Anticommuting sets for the Majorana–Hubbard model on an infinite decorated chain of four sites per cell

The γᵢ are Hermitian, with γᵢγⱼ + γⱼγᵢ = 2δᵢⱼ, and both fermion parities are allowed. A string is a Hermitian product such as iγ₁γ₂, and squares to 1. H is the sum of h over all shifts of the site numbers by multiples of 4. Enclose the ground-state energy per cell, e₀, for
  (a) h = 3iγ₁γ₂ + 3iγ₁γ₃ + iγ₁γ₅ + iγ₂γ₄ + γ₁γ₂γ₄γ₅ + γ₂γ₃γ₅γ₆ + 2γ₃γ₄γ₆γ₇ + 2γ₄γ₅γ₇γ₈
  (b) h = iγ₁γ₂ + 2iγ₁γ₃ − 2iγ₁γ₅ + iγ₂γ₄ − 2γ₁γ₂γ₅γ₉

Bounds are rounded outwards (lower ones down, upper ones up). Percentages come from the rounded numbers as printed.

(a) Giving each term its own lowest eigenvalue, e₀ ≥ −14. After averaging the state over shifts, a string and its shifts have the same mean. These terms anticommute:
  iγ₁γ₂ with iγ₁γ₃, iγ₁γ₅, iγ₂γ₄, γ₂γ₃γ₅γ₆
  iγ₁γ₃ with iγ₁γ₅, γ₁γ₂γ₄γ₅, γ₂γ₃γ₅γ₆, γ₃γ₄γ₆γ₇
  iγ₁γ₅ with γ₂γ₃γ₅γ₆, γ₄γ₅γ₇γ₈, iγ₅γ₆, iγ₅γ₇, iγ₅γ₉, γ₅γ₆γ₈γ₉
  iγ₂γ₄ with γ₂γ₃γ₅γ₆, γ₃γ₄γ₆γ₇, γ₄γ₅γ₇γ₈
  γ₁γ₂γ₄γ₅ with γ₃γ₄γ₆γ₇, iγ₅γ₆, iγ₅γ₇, iγ₅γ₉, γ₅γ₆γ₈γ₉
  γ₂γ₃γ₅γ₆ with γ₄γ₅γ₇γ₈, iγ₅γ₇, iγ₅γ₉, iγ₆γ₈, γ₆γ₇γ₉γ₁₀
  γ₃γ₄γ₆γ₇ with iγ₅γ₆, iγ₅γ₇, iγ₆γ₈, γ₅γ₆γ₈γ₉, γ₇γ₈γ₁₀γ₁₁
  γ₄γ₅γ₇γ₈ with iγ₅γ₆, iγ₅γ₉, iγ₆γ₈, γ₆γ₇γ₉γ₁₀, γ₈γ₉γ₁₁γ₁₂
A sum Σ aP of mutually anticommuting strings squares to Σ a², so it is at least −√(Σ a²). Splitting the terms into such groups,
  iγ₁γ₅ + γ₂γ₃γ₅γ₆ + 2γ₄γ₅γ₇γ₈ ≥ −√(1 + 1 + 4) = −√6
  γ₁γ₂γ₄γ₅ + 3iγ₅γ₆ + 3iγ₅γ₇ + 2γ₃γ₄γ₆γ₇ ≥ −√(1 + 9 + 9 + 4) = −√23
  iγ₂γ₄ ≥ −1
and e₀ ≥ −1 − √6 − √23 ≥ −8.2454.

Putting a = ⟨P⟩ gives Σ⟨P⟩² ≤ 1 on any such set. These inequalities can be added with weights, even where the sets overlap. The weighted sets
  1 × {iγ₁γ₂, iγ₁γ₃, iγ₁γ₅, γ₂γ₃γ₅γ₆}
  7 × {γ₁γ₂γ₄γ₅, γ₃γ₄γ₆γ₇, iγ₅γ₆, iγ₅γ₇}
  2 × {iγ₁γ₅, iγ₅γ₆, iγ₅γ₇, iγ₅γ₉}
  1 × {γ₄γ₅γ₇γ₈, iγ₅γ₆, iγ₆γ₈, γ₆γ₇γ₉γ₁₀}
  3 × {γ₄γ₅γ₇γ₈, iγ₆γ₈, γ₆γ₇γ₉γ₁₀, γ₈γ₉γ₁₁γ₁₂}
add up to 11⟨iγ₁γ₂⟩² + 10⟨iγ₁γ₃⟩² + 5⟨iγ₁γ₅⟩² + 4⟨iγ₂γ₄⟩² + 7⟨γ₁γ₂γ₄γ₅⟩² + 5⟨γ₂γ₃γ₅γ₆⟩² + 7⟨γ₃γ₄γ₆γ₇⟩² + 7⟨γ₄γ₅γ₇γ₈⟩² ≤ 14. By Cauchy–Schwarz, with each squared coupling divided by its coefficient in that sum,
  ⟨h⟩² ≤ 14·(9/11 + 9/10 + 1/5 + 1/4 + 1/7 + 1/5 + 4/7 + 4/7) = 5627/110,
so e₀ ≥ −7.1523.

For an upper bound, start from the state with iγ₁γ₃ = iγ₂γ₄ = −1, repeated every four sites. With c = cos θ and s = sin θ, U = exp(iθG/2) has U†PU = cP + i·sPG if P anticommutes with G. Apply U, with all its repeats, in turn for
  G = iγ₁γ₄, c₁ = 4/5, s₁ = 3/5
  G = γ₄γ₅γ₆γ₇, c₂ = 15/17, s₂ = 8/17
  G = γ₁γ₂γ₄γ₇, c₃ = 24/25, s₃ = 7/25
Only products of the fixed strings have nonzero means in the starting state, so ⟨iγ₁γ₂⟩ = −s₁ = −3/5, ⟨iγ₁γ₃⟩ = −c₁c₃² = −2304/3125, ⟨iγ₁γ₅⟩ = −c₁²c₂²c₃s₃ = −24192/180625, ⟨iγ₂γ₄⟩ = −c₁c₂² = −180/289, ⟨γ₁γ₂γ₄γ₅⟩ = −c₁c₃s₃ = −672/3125, ⟨γ₂γ₃γ₅γ₆⟩ = ⟨γ₃γ₄γ₆γ₇⟩ = 0, ⟨γ₄γ₅γ₇γ₈⟩ = −c₁c₂s₂ = −96/289. This gives ⟨h⟩ = 3·(−3/5) + 3·(−2304/3125) − 24192/180625 − 180/289 − 672/3125 + 2·(−96/289) ≤ −5.6480.

Hence −7.1523 ≤ e₀ ≤ −5.6480, a gap of 27% of the trial energy's depth below the spectrum's mean (at 0). A ring of 16 sites gives −6.005 (uncertified).

(b) Term by term, e₀ ≥ −8. These terms anticommute:
  iγ₁γ₂ with iγ₁γ₃, iγ₁γ₅, iγ₂γ₄
  iγ₁γ₃ with iγ₁γ₅, γ₁γ₂γ₅γ₉
  iγ₁γ₅ with iγ₅γ₆, iγ₅γ₇, iγ₅γ₉, γ₅γ₆γ₉γ₁₃
  iγ₂γ₄ with γ₁γ₂γ₅γ₉
  γ₁γ₂γ₅γ₉ with iγ₅γ₆, iγ₅γ₇, iγ₉γ₁₀, iγ₉γ₁₁, iγ₉γ₁₃, γ₉γ₁₀γ₁₃γ₁₇
Grouping the terms,
  −2γ₁γ₂γ₅γ₉ + iγ₉γ₁₀ + 2iγ₉γ₁₁ − 2iγ₉γ₁₃ ≥ −√(4 + 1 + 4 + 4) = −√13
  iγ₂γ₄ ≥ −1
and e₀ ≥ −1 − √13 ≥ −4.6056.

The weighted sets
  1 × {iγ₁γ₅, iγ₅γ₆, iγ₅γ₇, iγ₅γ₉}
  2 × {iγ₂γ₄, γ₁γ₂γ₅γ₉}
  5 × {γ₁γ₂γ₅γ₉, iγ₉γ₁₀, iγ₉γ₁₁, iγ₉γ₁₃}
add up to 6⟨iγ₁γ₂⟩² + 6⟨iγ₁γ₃⟩² + 7⟨iγ₁γ₅⟩² + 2⟨iγ₂γ₄⟩² + 7⟨γ₁γ₂γ₅γ₉⟩² ≤ 8. By Cauchy–Schwarz,
  ⟨h⟩² ≤ 8·(1/6 + 4/6 + 4/7 + 1/2 + 4/7) = 416/21,
so e₀ ≥ −4.4508.

For an upper bound, start from the state with iγ₁γ₃ = iγ₂γ₄ = −1, repeated every four sites. Apply U, with all its repeats, in turn for
  G = iγ₃γ₅, c₁ = 12/13, s₁ = −5/13
  G = iγ₂γ₃, c₂ = 15/17, s₂ = −8/17
Then ⟨iγ₁γ₂⟩ = c₁²s₂ = −1152/2873, ⟨iγ₁γ₃⟩ = −c₁²c₂ = −2160/2873, ⟨iγ₁γ₅⟩ = −c₁s₁ = 60/169, ⟨iγ₂γ₄⟩ = −c₂ = −15/17, ⟨γ₁γ₂γ₅γ₉⟩ = c₁s₁s₂ = 480/2873. This gives ⟨h⟩ = −1152/2873 + 2·(−2160/2873) − 2·(60/169) − 15/17 − 2·(480/2873) ≤ −3.8311.

Hence −4.4508 ≤ e₀ ≤ −3.8311, a gap of 16% of the trial energy's depth below the spectrum's mean (at 0). A ring of 16 sites gives −4.057.